Weighted cluster bounds for the Hubbard model of poly(3,4-thienylene vinylene)

An infinite chain of C6H4S units is modelled by one π orbital on each of the sites A, B, C, D, F, G (carbon); E (sulfur). Each cell's bonds, with the far end's cell offset in brackets, are of five types:
  α: A–B, C–D, with t = 2.6
  β: F–G, with t = 2.6
  γ: B–C, with t = 2.2
  δ: C–F, G–B(1), with t = 2.2
  ζ: A–E, D–E, with t = 1.7
Coordination numbers are 2 for A, D, E, F and G, and 3 for B and C.

  H = −Σ_bonds t T_ij + Σ_sites (U/2) q_i²,

with T_ij = Σ_σ (c†_iσ c_jσ + h.c.) and q_i = n_i − Z_i. Here U = 5; Z = 1 on A, B, C, D, F and G; Z = 2 on E. Energies are in eV. There are n = 8/7 electrons per site, or 8 per cell, and e is the ground-state energy per site. How well do clusters of 2 to 7 sites, and stars, bound e from below?

Bounds are rounded outwards (lower ones down, upper ones up), and levels are rounded down unless marked “about”. Unless stated otherwise, gaps and percentages come from the printed numbers.

Single bonds. Sharing each site's terms equally among its bonds writes H − μ Σ q_i, with μ = 1.5, as a sum of two-site operators h.
  α, 2 per cell (1 = A, 2 = B): h = −2.6 T_12 + 1.25 q_1² + (5/6) q_2² − 0.75 q_1 − 0.5 q_2. With N = 0 to 4 electrons the lowest levels are 10/3, 5/3 − (1/15)√1546 ≥ −0.9547, −4.2656, −2.1847 and 5/6.
  β, 1 per cell (1 = F, 2 = G): h = −2.6 T_12 + 1.25(q_1² + q_2²) − 0.75(q_1 + q_2). The levels are 4, −0.6, −4.0982, −2.1 and 1.
  γ, 1 per cell (1 = B, 2 = C): h = −2.2 T_12 + (5/6)(q_1² + q_2²) − 0.5(q_1 + q_2). The levels are 8/3, −13/15, −3.6449, −28/15 and 2/3.
  δ, 2 per cell (1 = C, 2 = F): h = −2.2 T_12 + (5/6) q_1² + 1.25 q_2² − 0.5 q_1 − 0.75 q_2. The levels are 10/3, 5/3 − (1/15)√1114 ≥ −0.5585, −3.4843, −1.7850 and 5/6.
  ζ, 2 per cell (1 = A, 2 = E): h = −1.7 T_12 + 1.25(q_1² + q_2²) − 0.75(q_1 + q_2). The levels are 8.5, 5.25 − 0.05√1781 ≥ 3.1399, −0.8030, 1.25 − 0.05√1781 ≥ −0.8601 and 0.5.
A cell has ⟨Σ q_i⟩ = 0, so e ≥ [2 × (−4.2656) − 4.0982 − 3.6449 + 2 × (−3.4843) + 2 × (−0.8601)]/7 ≥ −3.5662.

Stars. Give each site its own terms, with μ = 0.2, and half of each of its bonds. Its neighbours then enter through a single orbital 2, with hopping ½√(Σt²).
  A and D: Σt² = 2.6² + 1.7², so h = −√2.4125 T_12 + 2.5 q_1² − 0.2 q_1, with lowest level −2.1013 at N = 2.
  B and C: Σt² = 2.6² + 2 × 2.2², so h = −√4.11 T_12 + 2.5 q_1² − 0.2 q_1, with lowest level −2.9956 at N = 2.
  E: Σt² = 2 × 1.7², so h = −√1.445 T_12 + 2.5 q_1² − 0.2 q_1, with lowest level −0.8718 at N = 2.
  F and G: Σt² = 2.6² + 2.2², so h = −√2.9 T_12 + 2.5 q_1² − 0.2 q_1, with lowest level −2.3808 at N = 2.
So e ≥ [2 × (−2.1013) + 2 × (−2.9956) − 0.8718 + 2 × (−2.3808)]/7 ≥ −2.2611.

Upper bounds come from trial states. Uncorrelated sites, filled at random so as to minimize just the on-site terms, have energy 0. A Hartree–Fock state with no appreciable local spins and about equal densities on equivalent sites gives e ≤ −1.7525. Matrix-product states of bond dimension 16, 40 and 100 give e ≤ −1.9152, −1.9195 and −1.9198. A gap is the distance from a lower bound to −1.9198, relative to the energy 1.9198 gained over the uncorrelated sites.

Anderson's clusters. Averaging a ground state over the lattice's symmetries keeps its energy and gives equivalent terms equal means. The equivalent sites are A ~ D, B ~ C and F ~ G. So if a cluster operator h has the same total coefficient, for each type of term, as one cell of H − μ Σ q_i, then 7e = ⟨h⟩, which is at least the lowest level λ of h over all sectors of particle number and Sᶻ. Each bound has its own best μ, and a cluster's means refer to a mixture of the lowest states of h with the right density. Several clusters (I, II, …) may share h, and then their λ add. In equal sharing, each of them counts once for every symmetric copy that it has per cell. The table gives the lower bound on e when each total is shared equally, and when the shares are optimized. Sites are named by position, so B1 is site B of cell 1.
row | sites | shape | bonds | largest sector | equal weights | optimized | gap | seconds
(a) | A0 B0 C0; C0 F0 G0; A0 B0 E0 | path; path; path | 1α 1γ; 1β 1δ; 1α 1ζ | 9 | −2.6521 | −2.4946 | 30% | 0.3
(b) | B0 C0 D0 F0; A0 B0 D0 E0; C0 D0 F0 G0 | star; path; path | 1α 1γ 1δ; 1α 2ζ; 1α 1β 1δ | 36 | −2.3280 | −2.1061 | 9.7% | 0.7
(c) | B0 C0 D0 F0; A0 B0 D0 E0; C0 F0 G0 B1 | star; path; path | 1α 1γ 1δ; 1α 2ζ; 1β 2δ | 36 | −2.3492 | −2.0934 | 9.0% | 0.7
(d) | B0 C0 D0 F0 G0; A0 B0 C0 D0 E0 | tree; 5-ring | 1α 1β 1γ 1δ; 2α 1γ 2ζ | 100 | −2.2039 | −2.0604 | 7.3% | 0.7
(e) | B0 C0 D0 E0 F0 G0; A0 B0 C0 D0 E0 F0 | tree; 5-ring, one dangling site | 1α 1β 1γ 1δ 1ζ; 2α 1γ 1δ 2ζ | 400 | −2.1925 | −2.0139 | 4.9% | 3
(f) | A0 B0 C0 D0 E0 F0 G0 | 5-ring, two dangling sites | 2α 1β 1γ 1δ 2ζ | 1225 | −2.1156 | −1.9999 | 4.2% | 2
Optimized, (b) with 4 sites beats every equal-weight row.

Number the sites as listed, from 1. Row (a) has bonds α 12, γ 23 in I, β 23, δ 12 in II and α 12, ζ 13 in III. Its optimized weights, at μ = 0.29, round to
  h on I = −3.28 T_12 − 2.2 T_23 + 1.5 q_1² + 3.51 q_2² − 0.26 q_3² − 0.25 q_1 − 1.06 q_2 + 0.09 q_3.
  h on II = −2.6 T_23 − 4.4 T_12 + 1.25 q_1² + 5.14 q_2² − 0.14 q_3² − 0.75 q_1 − 0.78 q_2 + 0.2 q_3.
  h on III = −1.92 T_12 − 3.4 T_13 + 3.5 q_1² + 0.5 q_2² + 2.5 q_3² − 0.33 q_1 + 1.14 q_2 − 0.29 q_3.
With 0, 1, 2, … electrons the lowest levels are about 5.97, −1.22, −5.893, −5.897, −5.901, −2.17, 3.53 on I; 7.58, −1.70, −7.558, −7.562, −7.567, −2.94, 4.92 on II; 13.77, 3.94, −3.34, −4.000, −4.002, −0.70, 4.81 on III. The proved minima give e ≥ [−5.9014 − 7.5669 − 4.0017]/7 ≥ −2.4958. A separate certificate, not shown, has less rounded coefficients, and its own minima over all particle numbers give −2.4946.

Row (d) has bonds α 23, β 45, γ 12, δ 24 in I and α 12 34, γ 23, ζ 15 45 in II. Its optimized weights, at μ = 0.97, round to
  h on I = −4.49 T_23 − 2.6 T_45 − 2.35 T_12 − 4.4 T_24 + 2.71 q_3² − 0.09 q_1² + 5.19 q_2² + 4.3 q_4² + 0.7 q_5² − 0.75 q_3 + 0.07 q_1 − 1.96 q_2 − 1.17 q_4 − 0.77 q_5.
  h on II = −0.71(T_12 + T_34)/2 + 0.15 T_23 − 3.4(T_15 + T_45)/2 + 2.29(q_1² + q_4²)/2 − 0.1(q_2² + q_3²)/2 + 2.5 q_5² − 1.19(q_1 + q_4)/2 − 0.05(q_2 + q_3)/2 − 0.97 q_5.
The levels are about 17.39, 4.70, −5.08, −9.22, −12.19, −12.356, −12.354, −11.05, −8.75, −1.47, 8.23 on I; 15.37, 6.13, 0.40, −1.22, −2.065, −2.068, −2.067, −2.066, −2.00, −0.79, 0.95 on II. The proved minima give e ≥ [−12.3561 − 2.0684]/7 ≥ −2.0607. A separate certificate with less rounded coefficients gives −2.0604.

Row (f) has bonds α 12 34, β 67, γ 23, δ 36, ζ 15 45. In its certificate, at μ = 0.82, h is the sum over rows of the coefficient times the average of the operators.
operators | equal share | mean at equal shares (uncertified) | optimized coefficient, rounded
T_ij on α bonds, total −5.2:
  T_12 | 1/2 | 1.63 | 0.18
  T_34 | 1/2 | 1.22 | −5.38
T_ij on ζ bonds, total −3.4:
  T_15 | 1/2 | 0.69 | −0.75
  T_45 | 1/2 | 0.76 | −2.65
q_i² on A and D, total 5:
  q_1² | 1/2 | 0.33 | 0
  q_4² | 1/2 | 0.31 | 5
q_i² on B and C, total 5:
  q_2² | 1/2 | 0.34 | −0.06
  q_3² | 1/2 | 0.41 | 5.06
q_i² on F and G, total 5:
  q_6² | 1/2 | 0.39 | 4.33
  q_7² | 1/2 | 0.28 | 0.67
q_i on A and D, total −1.64:
  q_1 | 1/2 | 0.03 | −0.13
  q_4 | 1/2 | 0.02 | −1.51
q_i on B and C, total −1.64:
  q_2 | 1/2 | 0.07 | −0.09
  q_3 | 1/2 | 0.04 | −1.55
q_i on F and G, total −1.64:
  q_6 | 1/2 | 0.01 | −1.01
  q_7 | 1/2 | 0.05 | −0.63
The terms that leave no choice add −2.6 T_67 − 2.2 T_23 − 4.4 T_36 + 2.5 q_5² − 0.82 q_5.
The levels are about 31.56, 17.57, 5.83, −2.39, −8.57, −11.48, −13.93, −13.998, −14.002, −14.001, −13.990, −12.36, −9.24, −0.83, 10.08. The proved minimum gives e ≥ −14.0024/7 ≥ −2.0004. A separate certificate with less rounded coefficients gives −1.9999. Equal weights let ⟨T_12⟩ exceed ⟨T_34⟩ by 0.41, and the optimum brings both to about 1.39.

Reweighting (f) gains 0.1157, or 59% of its gap at equal weights. By the unrounded bounds of separate runs, reweighting only T_ij gives 32% of that gain, only q_i² gives 18% and only q_i gives 1%. Reweighting all but T_ij gives 21%, all but q_i² gives 33% and all but q_i gives 86%.

The gap 0.0801 of (f) splits among the terms of H by the difference of their uncertified means:
term | coefficient per site | mean in the bound | in the best trial state | part of the gap
T_ij on α bonds | −26/35 | 1.3876 | 1.4899 | −0.0760
T_ij on β bonds | −13/35 | 1.6292 | 1.6034 | 0.0096
T_ij on γ bonds | −11/35 | 0.8564 | 0.7951 | 0.0193
T_ij on δ bonds | −22/35 | 0.9102 | 0.7024 | 0.1306
T_ij on ζ bonds | −17/35 | 0.7783 | 0.7420 | 0.0176
q_i² on A and D | 5/7 | 0.3343 | 0.3379 | 0.0026
q_i² on B and C | 5/7 | 0.3819 | 0.3761 | −0.0041
q_i² on E | 5/14 | 0.2704 | 0.2422 | −0.0101
q_i² on F and G | 5/7 | 0.3462 | 0.3330 | −0.0094

Result: −1.9999 ≤ e ≤ −1.9198 eV, a gap of 4.2%. The lower bound comes from the separate certificate for row (f). The best mean-field energy found, −1.7525, is too high by 0.1673 to 0.2474.